The hyperfine ground state of a copper complex with 13 nuclei

A spin 1/2, S₁, has H = Σ A S₁·I (model values, MHz) with 1 × ⁶³Cu (I = 3/2, A = 60), 8 × ¹H (I = 1/2, A = 15), 2 × ³⁵Cl (I = 3/2, A = 5) and 2 × ¹⁴N (I = 1, A = 2). Bound the lowest energy E₀.

Bounds are rounded outwards (lower ones down, upper ones up), term by term in the sums for δ. Errors come from the printed bounds.

E₀ is at least the sum of the minima of H's parts, and for spins a ≤ b a dot product lies between −a(b+1) and ab. Nucleus by nucleus, E₀ ≥ −60×(1/2)×(3/2 + 1) − 8×15×(1/2)×(1/2 + 1) − 2×5×(1/2)×(3/2 + 1) − 2×2×(1/2)×(1 + 1) = −181.5.

Call the groups' total spins S₂ to S₅. A star of bonds has no sign problem, so by Perron–Frobenius the ground state has each at its largest size, K = 3/2 for S₂, 8×1/2 = 4 for S₃, 2×3/2 = 3 for S₄ and 2×1 = 2 for S₅. Lieb–Mattis gives its total spin, S = |3/2 + 4 + 3 + 2 − 1/2| = 10. The collinear state gives E₀ ≤ −(1/2)×(60×3/2 + 15×4 + 5×3 + 2×2) = −84.5, and group by group E₀ ≥ −60×(1/2)×(3/2 + 1) − 15×(1/2)×(4 + 1) − 5×(1/2)×(3 + 1) − 2×(1/2)×(2 + 1) = −125.5.

Slice the couplings into nested layers, each with one coupling to a sum of spins S(…):
  45 S₁·S₂ ≥ −45×(1/2)×(3/2 + 1) = −56.25
  10 S₁·S(2,3) ≥ −10×(1/2)×(11/2 + 1) = −32.5
  3 S₁·S(2,3,4) ≥ −3×(1/2)×(17/2 + 1) = −14.25
  2 S₁·S(2,3,4,5) ≥ −2×(1/2)×(21/2 + 1) = −11.5
So E₀ ≥ −114.5.

For spin 1/2 and A > 0 the ground state has every group up and the central spin down, mixed with single flip-flops. Its energy is −ΣAK/2 − δ, where the secular equation reads δ = Σ A²K/(2ΣAK + 2δ − A). Here 2ΣAK = 338 and A²K = 60²×3/2 = 5400, 15²×4 = 900, 5²×3 = 75, 2²×2 = 8. The right side falls with δ, so upper and lower bounds alternate, starting from half the largest A:
  δ ≤ 30 gives δ ≥ 5400/338 + 900/383 + 75/393 + 8/396 ≥ 15.97 + 2.34 + 0.19 + 0.02 = 18.52
  δ ≥ 18.52 gives δ ≤ 5400/315.04 + 900/360.04 + 75/370.04 + 8/373.04 ≤ 17.15 + 2.5 + 0.21 + 0.03 = 19.89
  δ ≤ 19.89 gives δ ≥ 5400/317.78 + 900/362.78 + 75/372.78 + 8/375.78 ≥ 16.992 + 2.48 + 0.201 + 0.021 = 19.694
  δ ≥ 19.694 gives δ ≤ 5400/317.388 + 900/362.388 + 75/372.388 + 8/375.388 ≤ 17.014 + 2.484 + 0.202 + 0.022 = 19.722
So E₀ ≥ −(338/4 + 19.722) = −104.222, and E₀ ≤ −104.194.

From above, couple spins of sizes a and b to c (a ⊗ b → c), step by step. In a coupled state Sᵢ acts as gᵢS(X) (projection theorem), with g = 1 at first. Joining X to Y adds the energy G times the product S(X)·S(Y), where G = Σ A gᵢgⱼ over the bonds between them:
  Align S(2,3) to 11/2: g = 3/11 for spin 3/2 and 8/11 for spin 4.
  Align S(4,5) to 5: g = 2/5 for spin 2 and 3/5 for spin 3.
  S₁ with S(2,3), 1/2 ⊗ 11/2 → 5: product (30 − 0.75 − 35.75)/2 = −3.25, G = 60×(3/11) + 15×(8/11) = 300/11, energy −975/11; g scales by (0.75 − 3.25)/30 = −1/12 and 13/12.
  S(1,2,3) with S(4,5), 5 ⊗ 5 → 10: product (110 − 30 − 30)/2 = 25, G = 5×(−1/12)×(3/5) + 2×(−1/12)×(2/5) = −19/60, energy −95/12.
So E₀ ≤ −975/11 − 95/12 < −96.553, with S = 10.

Diagonalizing 5 states certifies −104.2173 ≤ E₀ ≤ −104.2172 MHz. Measured from the upper end, and relative to the 19.7172 that it gains below the collinear state, the errors are 392% for nuclei, 108% for groups, 52% for layers, 0.024% for δ's lower bound on E₀ and 39% for the coupled state. At total Sᶻ = 10, ⟨Sᶻ⟩ ≈ −0.391 for S₁, 1.404 for S₂, 3.988 for S₃, 2.999 for S₄ and 2.000 for S₅.